Two-electron density-matrix bounds for H₃GePH₂ with P–H1 at 1.7 Å, (6e, 6o)

The model geometry is Cs, with these bond lengths in Å: Ge–P 2.33; P–H1, P–H2 1.42; Ge–H3 1.54; Ge–H4, Ge–H5 1.54. Angles: H3–Ge–P 113°, H4–Ge–P 108°, H1–P–Ge 94°. Dihedrals: H3–Ge–P–H1 47°, H4–Ge–P–H1 −75°, H5–Ge–P–H1 169°. From there P–H1 is set to 1.7 Å, the pieces moving rigidly. H is the Coulomb Hamiltonian of 6 electrons in the 6 natural orbitals of a singlet CASSCF/cc-pVDZ solution, with 23 inner orbitals kept full. This finite model is defined by its integrals in double precision, and its lower bounds say nothing about the continuum.

Orbitals (main atomic weights):
1: σ(P–H2, Ge–H4); H4 1s 29%, Ge 4p 23%, P 3p 21%
2: σ(P–H2, Ge–H4); H2 1s 29%, P 3p 28%, H4 1s 25%
3: σ(P–H1); H1 1s 49%, P 3p 47%
4: σ*(P–H1); H1 1s 49%, P 3p 45%
5: σ*(P–H2, Ge–H4); H2 1s 32%, P 3p 21%, H4 1s 19%
6: σ*(P–H2, Ge–H4); H4 1s 24%, P 3p 21%, Ge 4p 19%

The determinant Φ with occupations |222000⟩ lies at −2418.9527 hartree. E is H's lowest singlet eigenvalue, in millihartree (mEh) from there, and −E will be called the correlation energy. How closely does each positivity condition bound E, and what does it forbid?

Energy bounds are rounded outwards (lower ones down, upper ones up). The gaps and percentages that follow come from the printed numbers, and are rounded down where marked ≥.

⟨H⟩ is linear in the one- and two-electron density matrices (the moments), so its minimum under conditions that every state obeys is a lower bound, here certified in interval arithmetic. The minimizing moments are called the optimum. With annihilators a, occupations n = a†a and their total N, ⟨B†B⟩ ≥ 0 for any linear combination B of monomials aa (D), a†a† (Q) or a†a (G). For aaa (T1) or a†aa (T2), the three-electron terms cancel in ⟨B†B + BB†⟩ ≥ 0. The moments are spin-invariant, and obey the sum rules ⟨X(N − 6)⟩ = ⟨XS_z⟩ = 0 for X = 1 or a†a. So the 6 electrons form 6 singlet and 9 triplet pairs, as do the 6 holes. The 372 distinct moments fill blocks of these sizes.
operators | size
D, Q, spin 0 | 21
D, Q, spin 1 | 15
G, spin 0 | 36
G, spin 1 | 36
T1, spin 1/2 | 70
T1, spin 3/2 | 20
T2, spin 1/2 | 216
T2, spin 3/2 | 90

H couples Φ by V = 139 mEh to a function with occupations |220200⟩ that lies Δ = 865 above it, so those two alone reach about Δ/2 − √(V² + Δ²/4) = −22. Full CI (175 singlet functions) gives a state Ψ with the leading weights |222000⟩ 0.954, |220200⟩ 0.023, |112011⟩ 0.0093, |202020⟩ 0.0037, |022020⟩ 0.0025, |202002⟩ 0.0023 and occupations 1.980, 1.976, 1.951, 0.049, 0.024, 0.020. Ψ proves E ≤ −51.6785 and is numerically exact, so a lower bound's gap to that is its own slack. Among cheaper upper bounds, CISD (55 functions) gives −50.22, CISDT (120 functions) gives −50.24 and CISDTQ (165 functions) gives −51.6681.

In the ladder, Pauli caps each spin orbital at one electron. An eigenvalue is the least value of a condition's mean square over B with coefficients of norm 1, and the last column has those below −10⁻⁵ of the next two conditions, at each optimum.
conditions | E ≥ | gap | gap over −E | seconds | eigenvalues
D | −1772 | 1720.3215 | 3329% | 0.1 | Q −2.0, G −6.0
D+Pauli | −1135 | 1083.3215 | 2096% | 0.1 | Q −1.0, G −1.9
DQ | −74.8 | 23.1215 | 45% | 0.2 | G −0.19, T1 −0.046
DG | −53.130 | 1.4515 | 2.8% | 0.3 | Q −0.019, T1 −0.014
DQG | −52.697 | 1.0185 | 2.0% | 0.3 | T1 −0.0025, T2 −0.0042
DQG+T1 | −51.7269 | 0.0484 | 0.094% | 0.5 | T2 −0.00023
DQG+T2 | −51.6806 | 0.0021 | 0.0041% | 2.8 | –
DQG+T1+T2 | −51.6806 | 0.0021 | 0.0041% | 3.5 | –

D alone lets orbital 2 [σ(P–H2, Ge–H4)] hold 2.95 electrons, and Pauli closes 37% of the D gap.

The D+Pauli optimum violates Q, for example on orbital 3 [σ(P–H1)]. For B = a†₃↑a†₃↓, B†B = (1−n₃↑)(1−n₃↓) = 1 − n₃↑ − n₃↓ + n₃↑n₃↓ has the mean 0.024 in Ψ, but −0.771 in that optimum. In all, Q closes 98% of the D+Pauli gap. Imposing this inequality alone gives E ≥ −1065, or 6.6% of the gain from Q.

The DQ optimum violates G, for example on orbital 4 [σ*(P–H1)]. For B = a†₄↑a₄↓, B†B = (1−n₄↑)n₄↓ = n₄↓ − n₄↑n₄↓ has the rounded mean 0.000 in Ψ, but −0.012 in that optimum. In all, G closes 96% of the DQ gap. Imposing this inequality alone gives E ≥ −71.13, or 17% of the gain from G.

The DG optimum violates Q, for example on orbitals 2 [σ(P–H2, Ge–H4)], 3 [σ(P–H1)] and 4 [σ*(P–H1)]. Take B₁ = a†₄↑a†₄↓, B₂ = a†₃↑a†₃↓ and B₃ = a†₂↑a†₂↓.
rounded mean of | Ψ | DG
B₁†B₁ = (1−n₄↑)(1−n₄↓) = 1 − n₄↑ − n₄↓ + n₄↑n₄↓ | 0.975 | 0.975
B₂†B₂ = (1−n₃↑)(1−n₃↓) = 1 − n₃↑ − n₃↓ + n₃↑n₃↓ | 0.024 | 0.025
B₃†B₃ = (1−n₂↑)(1−n₂↓) = 1 − n₂↑ − n₂↓ + n₂↑n₂↓ | 0.006 | 0.006
B₁†B₂ = a₄↓a₄↑a†₃↑a†₃↓ = a†₃↑a†₃↓a₄↓a₄↑ | −0.152 | −0.154
B₁†B₃ = a₄↓a₄↑a†₂↑a†₂↓ = a†₂↑a†₂↓a₄↓a₄↑ | −0.004 | −0.014
B₂†B₃ = a₃↓a₃↑a†₂↑a†₂↓ = a†₂↑a†₂↓a₃↓a₃↑ | 0.001 | −0.010
For B = B₁ + 5B₂ + 4B₃, the last column gives ⟨B†B⟩ = 0.975 + 25×0.025 + 16×0.006 − 10×0.154 − 8×0.014 − 40×0.010 = −0.356, against 0.159 in Ψ. In all, Q closes 30% of the DG gap. Imposing this 3×3 block alone gives E ≥ −53.122, or 1.8% of the gain from Q. All of Q on these 3 orbitals gives E ≥ −53.121, or 2.1% of that gain.

The DQG optimum violates T1, for example on orbitals 1 [σ(P–H2, Ge–H4)], 3 [σ(P–H1)], 4 [σ*(P–H1)] and 5 [σ*(P–H2, Ge–H4)]. Take B₁ = a₄↓a₄↑a₁↑, B₂ = a₅↓a₄↑a₃↑ and B₃ = a₅↑a₄↓a₃↑ (braces are anticommutators).
rounded mean of | Ψ | DQG
{B₁†, B₁} = n₁↑n₄↑n₄↓ + (1−n₁↑)(1−n₄↑)(1−n₄↓) = 1 − n₁↑ − n₄↑ − n₄↓ + n₁↑n₄↑ + n₁↑n₄↓ + n₄↑n₄↓ | 0.0334 | 0.0321
{B₂†, B₂} = n₃↑n₄↑n₅↓ + (1−n₃↑)(1−n₄↑)(1−n₅↓) | 0.0004 | 0.0002
{B₃†, B₃} = n₃↑n₄↓n₅↑ + (1−n₃↑)(1−n₄↓)(1−n₅↑) | 0.0004 | 0.0001
{B₁†, B₂} = [n₄↑ + (1−n₄↑)]a†₁↑a†₄↓a₅↓a₃↑ = a†₁↑a†₄↓a₅↓a₃↑ | 0.0015 | 0.0031
{B₁†, B₃} = −[n₄↓ + (1−n₄↓)]a†₁↑a†₄↑a₅↑a₃↑ = −a†₁↑a†₄↑a₅↑a₃↑ | −0.0018 | −0.0031
{B₂†, B₃} = [n₃↑ + (1−n₃↑)]a†₄↑a†₅↓a₅↑a₄↓ = a†₄↑a†₅↓a₅↑a₄↓ | −0.0002 | 0.0001
For B = B₁ − 4B₂ + 4B₃, the last column gives ⟨B†B + BB†⟩ = 0.0321 + 16×0.0002 + 16×0.0001 − 8×0.0031 − 8×0.0031 − 32×0.0001 = −0.0159, against 0.0262 in Ψ. In all, T1 closes 95% of the DQG gap. Imposing this 3×3 block alone gives E ≥ −52.692, or 0.5% of the gain from T1. All of T1 on these 4 orbitals gives E ≥ −52.652, or 4.6% of that gain.

The DQG optimum violates T2, for example on orbitals 3 [σ(P–H1)], 4 [σ*(P–H1)] and 6 [σ*(P–H2, Ge–H4)]. Take B₁ = a†₆↓a₄↑a₃↓ and B₂ = a†₄↓a₄↑a₃↓.
rounded mean of | Ψ | DQG
{B₁†, B₁} = n₃↓n₄↑(1−n₆↓) + (1−n₃↓)(1−n₄↑)n₆↓ = n₆↓ + n₃↓n₄↑ − n₃↓n₆↓ − n₄↑n₆↓ | 0.00041 | 0.00016
{B₂†, B₂} = n₃↓n₄↑(1−n₄↓) + (1−n₃↓)(1−n₄↑)n₄↓ | 0.00037 | 0.00014
{B₁†, B₂} = −[n₃↓n₄↑ − (1−n₃↓)(1−n₄↑)]a†₄↓a₆↓ = (1 − n₃↓ − n₄↑)a†₄↓a₆↓ | −0.00024 | −0.00049
In the last column the cross term's size exceeds the Cauchy–Schwarz limit √(0.00016×0.00014) = 0.00015. For B = B₁ + B₂, ⟨B†B + BB†⟩ = 0.00016 + 0.00014 − 2×0.00049 = −0.00068, against 0.00030 in Ψ. In all, T2 closes 99.8% of the DQG gap. Imposing this 2×2 block alone gives E ≥ −52.689, or 0.8% of the gain from T2. All of T2 on these 3 orbitals gives E ≥ −52.687, or 1.0% of that gain.

T2 closes 96% of the DQG+T1 gap. Its eigenvalue −0.00023 at that optimum belongs to B = 0.32 n₅↑a₁↑ + 0.32 n₅↓a₁↑ + 0.30 n₆↓a₁↑ + 0.30 n₆↑a₁↑ − 0.27 a†₁↓a₂↓a₂↑ + …

The optima's moments, here and above, are uncertified. In this selection, n with no arrow counts both spins, and S is an orbital's spin.
rounded mean of | Ψ | DQG+T1+T2 | DQG+T1 | DQG | DQ
n₁ | 1.980 | 1.980 | 1.980 | 1.979 | 1.974
n₂ | 1.976 | 1.976 | 1.976 | 1.976 | 1.970
n₃ | 1.951 | 1.951 | 1.951 | 1.950 | 1.965
n₄ | 0.049 | 0.049 | 0.049 | 0.050 | 0.035
n₅ | 0.024 | 0.024 | 0.024 | 0.025 | 0.030
n₆ | 0.020 | 0.020 | 0.020 | 0.020 | 0.026
a†₄↑a†₄↓a₃↓a₃↑ | −0.152 | −0.152 | −0.152 | −0.153 | −0.168
a†₅↑a†₅↓a₂↓a₂↑ | −0.061 | −0.061 | −0.061 | −0.065 | −0.092
a†₅↑a†₅↓a₁↓a₁↑ | −0.050 | −0.050 | −0.050 | −0.052 | −0.077
S₅·S₆ | −0.008 | −0.008 | −0.007 | −0.007 | −0.012
S₁·S₂ | −0.008 | −0.008 | −0.007 | −0.007 | −0.012

So −51.6806 ≤ E ≤ −51.6785. CISD provably holds at least 50.22/52.697 ≥ 95.2% of the correlation energy by DQG, and 50.22/51.6806 ≥ 97.1% by DQG+T1+T2.